A two-dimensional donor in a disc with a magnetic field and a Neumann wall: Temple and Lehmann bounds

In effective atomic units, H = ½(−i∇ + A)² − 1/r acts in the 2D continuum region r < 10, with ∂ψ/∂r = 0 at r = 10. The vector potential A_φ = 0.025r describes a uniform field B = 0.05. States go as e^(imφ). Enclose E, the second level with m = −3. Levels are counted within that sector.

Bounds, including intermediate ones, are rounded outwards (lower ones down, upper ones up). Gaps and percentages come from the printed numbers.

If E < ρ ≤ E₃, the third level, then (H − E)(H − ρ) ≥ 0. That gives Temple's E ≥ ⟨H⟩ − variance/(ρ − ⟨H⟩) whenever ⟨H⟩ < ρ. Here ½(m/r + A_φ)² = 4.5/r² − 0.075 + 0.0003125r². A polynomial with two nodes whose local energy Hψ/ψ is proved to exceed 0.367 shows that E₃ does too. Rounding down, take ρ = 0.36.

Put r = 10x and write the radial function as r³ f(x). On 0 < x < 1,
  Hf = [−4x f″ − 28f′ − (80 + 60x − 25x³)f]/(800x).
The measure is x⁷ dx, and f needs f′(1) = −3f(1). The first three basis functions are
  f₁ = 4 − 3x,  Hf₁ = −(59/200)/x + (9/40)x + (1/8)x² − (3/32)x³
  f₂ = 5x − 4x²,  Hf₂ = −(7/40)/x − 9/50 + (1/40)x + (3/10)x² + (5/32)x³ − (1/8)x⁴
  f₃ = 6x² − 5x³,  Hf₃ = −12/25 + (3/40)x + (1/20)x² + (3/8)x³ + (3/16)x⁴ − (5/32)x⁵
i, j | ⟨fᵢ, fⱼ⟩ | ⟨fᵢ, Hfⱼ⟩ | ⟨Hfᵢ, Hfⱼ⟩
1, 1 | 7/30 | −199/9856 | ≈0.00203472248
1, 2 | 211/990 | −6607/374400 | ≈0.00188652762
2, 2 | 13/66 | −2185207/144144000 | 66103/36608000
1, 3 | 43/220 | −74731/4804800 | ≈0.00177758855
2, 3 | 313/1716 | −44981/3432000 | ≈0.00177103897
3, 3 | 31/182 | −708307/64064000 | ≈0.00182526452

The 2×2 secular equation ε² − 0.0148549ε − 0.00995749 ≈ 0 has roots −0.092635 and 0.10750 (rounded up), so E ≤ 0.10750. Lehmann's vector, which maximizes the Temple bound, is near
  f = 17f₁ − 19f₂ = 68 − 146x + 76x²,
  Hf = −(169/100)/x + 171/50 + (67/20)x − (143/40)x² − (73/16)x³ + (19/8)x⁴,
with ⟨H⟩ = 62589/582400 ≈ 0.1075 and variance 0.013195. Subtracting 0.013195/0.2525 ≈ 0.0523 gives E ≥ 0.0552.
The 3×3 secular equation ε³ − 0.436338ε² − 0.0141863ε + 0.00326454 ≈ 0 has roots −0.093060, 0.077655 and 0.45175 (rounded up), so E ≤ 0.077655. Lehmann's vector is near
  f = 21f₁ − 37f₂ + 15f₃ = 84 − 248x + 238x² − 75x³,
  Hf = (7/25)/x − 27/50 + (197/40)x − (309/40)x² − (17/8)x³ + (119/16)x⁴ − (75/32)x⁵,
with ⟨H⟩ ≈ 0.0792756 and variance 6.4167e-4. Subtracting 6.4167e-4/0.28072 ≈ 0.0022858 gives E ≥ 0.07698.

More polynomials close the gap, which is given relative to Δ = E₃ − E ≈ 0.291:
functions | Ritz upper | Temple with Ritz's vector | Lehmann lower | gap/Δ | seconds
2 | 0.108 | 0.055 | 0.055 | 0.18 | 0.003
3 | 0.07766 | 0.07557 | 0.07700 | 0.0023 | 0.003
4 | 0.07719 | 0.07704 | 0.07707 | 4.1e-4 | 0.004
5 | 0.0771572 | 0.0771359 | 0.0771481 | 3.1e-5 | 0.007
7 | 0.077154931 | 0.077154895 | 0.077154905 | 8.9e-8 | 0.01

At ρ = 0.36, raising the lower bound from 0.07700 to 0.077154905 closes 23% of the 3-function gap.

Local-energy bounds on the same level as the outer wall moves:
outer wall's r | lower | upper
7 | 0.32931 | 0.32932
9 | 0.13042 | 0.13043
10 | 0.07715 | 0.07716
13 | −0.00359 | −0.00358
The level crosses zero between r = 10 and 13.